Sum-rule bounds on the π polarizability of 1,3-dithiolium

1,3-Dithiolium, C₃H₃S₂⁺, is the planar ring S–CH–S–CH–CH, numbered 1 to 5 in that order. The ring atoms lie on a circle in the yz plane, with z pointing from its centre to C2 and numbers increasing from +z towards +y, and outside bonds are radial. Its bonds, and their symmetric copies, are S1–C2 = 1.69, S3–C4 = 1.71, C4–C5 = 1.38 and C–H = 1.09 Å. Ĥ is the Coulomb Hamiltonian of 6 π electrons (46 more are frozen) in 5 orbitals: π₁² π₂² π₃² of Hartree–Fock (RHF) in cc-pVDZ, and the 2 virtual π combinations closest to the STO-3G space. Its rounded integrals define a finite-basis problem, not the continuum one. Energies are in Eh, with totals counted from E(RHF) = −910.114 Eh. The Fock levels are π₁ −0.767 (26% each on S1 and S3), π₂ −0.604 (45% each on S1 and S3), π₃ −0.581 (32% each on C4 and C5), π₄ −0.088 (52% on C2) and π₅ 0.037 (45% each on C4 and C5). Percentages are uncertified weights of orbitals on atoms and, below, of vectors in excitations i → a of the RHF determinant (only the largest are listed).

ψ is the lowest of 28 ¹A₁ states (in C₂v). An excited state n, at ω above it, has strength s = |⟨n|Y|ψ⟩|², where Y sums the electrons' coordinates. Bound α_yy = 2Σs/ω, and likewise α_zz, in atomic units, from the sums m_k = Σsωᵏ, which are expectation values in ψ, and a sharp floor under ω. Bounds are rounded outwards. Widths are taken from the printed bounds; other table entries, intermediate steps and diagnostics use unrounded values.

Y takes ψ into 22 excited ¹B₂ states, as 58% π₂ → π₄ and 34% π₃ → π₅. The lowest (78% π₂ → π₄) has ω ≥ Δ = 0.267. Both ψ and Δ come from an untimed diagonalization, and are then verified. The sums are m₀ = 4.95194, m₁ = 1.79502, m₂ = 0.718506 and m₃ = 0.321892. Putting every ω at Δ gives Unsöld's α_yy ≤ 2m₀/Δ = 9.9039/0.267 ≈ 37.1. The mean is a₁ = m₁/m₀ = 0.36249, so by convexity α_yy ≥ 9.9039/0.36249 ≈ 27.3. With the variance b₁² = m₂/m₀ − a₁² ≈ 0.01370, the worst case is a 2×2 matrix with elements a₁, b₁ and a* that has one level at Δ. That needs a* = 0.267 + 0.01370/(0.36249 − 0.267) ≈ 0.4105, so α_yy ≤ 9.9039/(0.36249 − 0.01370/0.4105) ≈ 30.1. From m₃ the true element is a₂ ≈ 0.5433, and 9.9039/(0.36249 − 0.01370/0.5433) ≈ 29.36 is a lower bound again. In general the sums through m_2k fix k Lanczos steps, and α_yy = 2m₀/(a₁ − b₁²/(a₂ − b₂²/…)). As the derivatives of 1/ω alternate in sign, this is too low when cut off after a_k (Gauss), and too high when closed by the a* that puts a pole at Δ (Radau):
k | a_k | b_k | a* | α_yy ≥ | ≤ | width/middle
1 | 0.3625 | 0.1170 | 0.4105 | 27.3 | 30.1 | 9.8%
2 | 0.5433 | 0.1880 | 0.5331 | 29.36 | 29.68 | 1.1%
3 | 0.8248 | 0.3770 | 0.7544 | 29.553 | 29.617 | 0.22%
4 | 0.9693 | 0.3624 | 0.8782 | 29.599 | 29.611 | 0.041%
5 | 1.192 | 0.4560 | 0.9294 | 29.6069 | 29.6091 | 0.0074%

The 5 steps take 0.2 ms. At k = 2, Gauss puts the rounded strengths 3.989 at 0.305 and 0.963 at 0.601, and Radau 2.479 at 0.267, 2.227 at 0.426 and 0.246 at 0.745. The uncertified spectrum's main lines are 2.21 at 0.268 (78% π₂ → π₄), 1.79 at 0.369 (49% π₃ → π₅) and 0.592 at 0.516 (50% π₁ → π₅). Radau's pole at Δ gives 63% of its bound, and the real level 56% of α_yy. The upper side has 21% of the unrounded slack. The oscillator strengths sum to 2m₁ = 3.59, against 6 active electrons.

Z takes ψ into 27 excited ¹A₁ states, as 62% π₃ → π₄ and 31% π₂ → π₅. The lowest (60% π₃ → π₄) has ω ≥ Δ = 0.272. Here m₀ = 3.555, so α_zz ≤ 7.111/0.272 ≈ 26.2, and then:
k | a_k | b_k | a* | α_zz ≥ | ≤ | width/middle
1 | 0.3916 | 0.08269 | 0.3292 | 18.1 | 19.2 | 5.9%
2 | 0.6247 | 0.3127 | 0.6030 | 18.68 | 18.88 | 1.1%
3 | 0.7645 | 0.3206 | 0.9085 | 18.821 | 18.854 | 0.18%

By each table's last row, the difference α_yy − α_zz lies in [10.7529, 10.7881], and its sign is settled at k = 1. At a frequency ν < 0.267, 2/ω becomes 1/(ω − ν) + 1/(ω + ν). At k = 5, the ν² coefficient of α_yy lies in [312.32, 312.82], and α_yy(ν) in:
ν | k = 1 | k = 2 | k = 5
0.08 | [28.7, 32.5] | [31.35, 31.90] | [31.7729, 31.7798]
0.16 | [33.9, 43.5] | [39.5, 41.9] | [41.270, 41.348]
0.24 | [48.6, 126.1] | [72.5, 112.8] | [99.8, 106.0]